Whole electrons as constraints: quartet Ge₂⁺ as its bond stretches, (7e, 8o)

The bond length is set to r = 2.41, 4.8, 6 and 7.7 Å. At each point H is the Coulomb Hamiltonian of 7 electrons in the 8 active orbitals of a ⁴B₁g CASSCF/def2-SVP solution, with 28 inner orbitals (7 ag, 1 b₁g, 3 b₂g, 3 b₃g, 1 au, 7 b₁u, 3 b₂u, 3 b₃u) kept full. This finite model is defined by its integrals in double precision, and its lower bounds say nothing about the continuum.

The active orbitals are rotated to diagonalize their Löwdin population on one side of the bond, A (Ge1), assigned to A if that exceeds ½, and made natural within each side. At 7.7 Å, A has orbitals 1, 2, 3 and 4 of these (D2h labels; each is a mixture of the two symmetries shown):
1 (ag/b₁u): Ge1 4sσ
2 (b₂g/b₃u): Ge1 4pπ
3 (b₃g/b₂u): Ge1 4pπ
4 (ag/b₁u): Ge1 4pσ
5 (ag/b₁u): Ge2 4sσ
6 (b₂g/b₃u): Ge2 4pπ
7 (b₃g/b₂u): Ge2 4pπ
8 (ag/b₁u): Ge2 4pσ

E(r) is H's lowest quartet eigenvalue, in millihartree (mEh) from −4149.972 hartree, and the stretching energy is E(7.7 Å) − E(2.41 Å). Do the density-matrix lower bounds share out fractions of an electron, and what does it buy to forbid that?

Energy bounds are rounded outwards (lower ones down, upper ones up). The gaps and percentages that follow come from the printed numbers.

⟨H⟩ is linear in the one- and two-electron density matrices (the moments), so its minimum under conditions that every state obeys is a lower bound, here certified in interval arithmetic. The minimizing moments are called the optimum. With annihilators a, occupations n = a†a and their total N, ⟨B†B⟩ ≥ 0 for any linear combination B of monomials aa (D), a†a† (Q) or a†a (G). For aaa (T1) or a†aa (T2), the three-electron terms cancel in ⟨B†B + BB†⟩ ≥ 0. T2′ is ⟨B†B + CC†⟩ ≥ 0, where C is of type a†aa and B adds single annihilators to it. The moments are averaged over the quartet (Ψ's below, too), and obey the sum rules ⟨S²⟩ = 15/4 and ⟨X(N − 7)⟩ = 0 for X = 1 or a†a.

A count K, meaning a sum of occupations with integer coefficients, has integer eigenvalues, so ⟨(K − j)(K − j − 1)⟩ ≥ 0 for every whole j. This cut is linear in the moments. It says that if ⟨K⟩ has the fractional part f, then K's variance is at least f(1 − f), where G only asks for 0.

Full CI gives a numerically exact trial state Ψ, and a stretching energy of 111.668 mEh. Each lower bound below is followed by its gap to the trial energy, as a share of that. N_A counts the active electrons on A, and is listed by its mean and variance (rounded and uncertified). A ! marks a variance that no state could have.
r | E ≤ | N_A in Ψ | E ≥ by DQG | its N_A | E ≥ by DQG+T1+T2′ | its N_A
2.41 Å | 0.19 | 3.500, 0.558 | −38.3 (34%) | 3.500, 0.434 | −3.15 (3.0%) | 3.500, 0.533
4.8 Å | 91.09 | 3.500, 0.251 | 54.4 (33%) | 3.500, 0.057 ! | 72.07 (17%) | 3.500, 0.010 !
6 Å | 106.269 | 3.500, 0.250 | 52.3 (48%) | 3.500, 0.007 ! | 65.0 (37%) | 3.500, 0.001 !
7.7 Å | 111.858 | 3.500, 0.250 | 46.5 (59%) | 3.500, 0.004 ! | 58.7 (48%) | 3.500, 0.000 !
So at 7.7 Å, DQG and DQG+T1+T2′ share the charge between the sides as no state or mixture of states could.

At 7.7 Å, Ψ has the leading weights |20112100⟩ 0.239, |21012010⟩ 0.239, |20102101⟩ 0.239, |21002011⟩ 0.239 (digits are occupations), and the mean occupations 1.96, 0.51, 0.51, 0.51, 1.96, 0.51, 0.51, 0.51. The DQG optimum has 1.91, 0.75, 0.75, 0.08, 1.91, 0.75, 0.75, 0.08. Another quartet lies within 1 mEh of Ψ, so a difference in occupations need not be an error. A search over coefficients 0 and ±1 now adds, at first one at a time, cuts that are violated by over 0.001 (n with no arrow counts both spins). Each line describes the optimum under the cuts above it, only the first few are shown, and a sum marked ≈ was taken before rounding. From DQG, each line's cut is the best of up to six tried, except an opening one for N_A.

From DQG, where E ≥ 46.5:
K = N_A = n₁ + n₂ + n₃ + n₄ has the mean 1.914 + 0.755 + 0.755 + 0.077 ≈ 3.500 and, from its terms' variances and covariances, the variance 0.161 + 0.189 + 0.189 + 0.122 + 2(−0.028 − 0.028 − 0.118 − 0.160 + 0.003 + 0.003) ≈ 0.004, below 0.500×0.500 = 0.250 (in Ψ, 3.500 and 0.250). Imposing ⟨(K − 3)(K − 4)⟩ ≥ 0 gives E ≥ 93.82, with 72% of the gap closed.
K = n₂ + n₃ + n₆ + n₇ − n₄ − n₈ has the mean 1.153 and the variance 0.076, below 0.153×0.847 = 0.130 (in Ψ, 1.031 and 0.168). Imposing ⟨(K − 1)(K − 2)⟩ ≥ 0 gains next to nothing.
K = n₁↑ + n₂↓ − n₁↓ has the mean 0.273 and the variance 0.176, below 0.273×0.727 = 0.198 (in Ψ, 0.257 and 0.191). Imposing ⟨K(K − 1)⟩ ≥ 0 gives E ≥ 94.96, with 74% of the gap closed so far.
K = n₁↑ + n₃ + n₄ + n₈ has the mean 2.689 and the variance 0.146, below 0.689×0.311 = 0.214 (in Ψ, 2.520 and 0.283). Imposing ⟨(K − 2)(K − 3)⟩ ≥ 0 gains next to nothing.
K = n₁↑ + n₂ has the mean 1.327 and the variance 0.169, below 0.327×0.673 = 0.220 (in Ψ, 1.493 and 0.257). Imposing ⟨(K − 1)(K − 2)⟩ ≥ 0 gives E ≥ 95.74, with 75% of the gap closed so far.

From DQG+T1+T2′, where E ≥ 58.7:
K = N_A = n₁ + n₂ + n₃ + n₄ has the mean 3.500 and the variance 0.000, below 0.500×0.500 = 0.250 (in Ψ, 3.500 and 0.250). Imposing ⟨(K − 3)(K − 4)⟩ ≥ 0 gives E ≥ 110.525, with 97% of the gap closed.

At 4.8 Å, the orbitals are 1 [Ge1 4sσ, ag/b₁u], 2 [Ge1 4pπ, b₂g/b₃u], 3 [Ge1 4pπ, b₃g/b₂u], 4 [Ge1 4pσ, ag/b₁u], 5 [Ge2 4sσ, ag/b₁u], 6 [Ge2 4pπ, b₂g/b₃u], 7 [Ge2 4pπ, b₃g/b₂u] and 8 [Ge2 4pσ, ag/b₁u], with the first 4 on A. Ψ has the leading weights |20102101⟩ 0.235, |20112100⟩ 0.235, |21002011⟩ 0.235, |21012010⟩ 0.235, and the mean occupations 1.96, 0.51, 0.51, 0.51, 1.96, 0.51, 0.51, 0.51. The DQG optimum has 1.90, 0.61, 0.61, 0.39, 1.90, 0.61, 0.61, 0.39.

From DQG, where E ≥ 54.4:
K = N_A = n₁ + n₂ + n₃ + n₄ has the mean 1.896 + 0.608 + 0.608 + 0.388 ≈ 3.500 and, from its terms' variances and covariances, the variance 0.192 + 0.251 + 0.251 + 0.271 + 2(−0.059 − 0.059 − 0.095 − 0.122 − 0.059 − 0.059) ≈ 0.057, below 0.500×0.500 = 0.250 (in Ψ, 3.500 and 0.251). Imposing ⟨(K − 3)(K − 4)⟩ ≥ 0 gives E ≥ 69.3, with 41% of the gap closed.
K = n₁↑ + n₂↓ − n₁↓ has the mean 0.261 and the variance 0.174, below 0.261×0.739 = 0.193 (in Ψ, 0.257 and 0.193). Imposing ⟨K(K − 1)⟩ ≥ 0 gives E ≥ 70.8, with 45% of the gap closed so far.
K = n₅↑ + n₆↓ − n₅↓ has the mean 0.295 and the variance 0.188, below 0.295×0.705 = 0.208 (in Ψ, 0.257 and 0.193). Imposing ⟨K(K − 1)⟩ ≥ 0 gives E ≥ 72.31, with 49% of the gap closed so far.
K = n₁↑ + n₂ has the mean 1.420 and the variance 0.225, below 0.420×0.580 = 0.244 (in Ψ, 1.493 and 0.257). Imposing ⟨(K − 1)(K − 2)⟩ ≥ 0 gives E ≥ 72.45, with 49% of the gap closed so far.
K = n₅↑ + n₇↓ − n₅↓ has the mean 0.288 and the variance 0.188, below 0.288×0.712 = 0.205 (in Ψ, 0.257 and 0.193). Imposing ⟨K(K − 1)⟩ ≥ 0 gives E ≥ 73.32, with 52% of the gap closed so far.

From DQG+T1+T2′, where E ≥ 72.07:
K = N_A = n₁ + n₂ + n₃ + n₄ has the mean 3.500 and the variance 0.010, below 0.500×0.500 = 0.250 (in Ψ, 3.500 and 0.251). Imposing ⟨(K − 3)(K − 4)⟩ ≥ 0 gives E ≥ 88.52, with 86% of the gap closed.

The lower bounds after up to 47 such cuts each (at most 12 a round), with the share of each gap that the cut for N_A alone closes, and that all of them close (– if the search found none violated by over 0.001, or there was no gap):
r | DQG and cuts | N_A alone | all cuts | DQG+T1+T2′ and cuts | N_A alone | all cuts
2.41 Å | −38.3 (34%) | – | – | −3.15 (3.0%) | – | –
4.8 Å | 74.45 (15%) | 41% (E ≥ 69.3) | 55% | 88.52 (2.3%) | 86% (E ≥ 88.52) | 86%
6 Å | 93.95 (11%) | 65% (E ≥ 87.26) | 77% | 104.667 (1.4%) | 96% (E ≥ 104.667) | 96%
7.7 Å | 101.05 (9.7%) | 72% (E ≥ 93.82) | 83% | 110.525 (1.2%) | 97% (E ≥ 110.525) | 97%

At 7.7 Å, DQG with cuts (11 s, the whole search included) is tighter than DQG+T1+T2′ without (3.4 s). In this orbital space the stretching energy is at least 46.5 − 0.19 = 46.31 mEh by DQG, and at least 110.525 − 0.19 = 110.335 by DQG+T1+T2′ and cuts.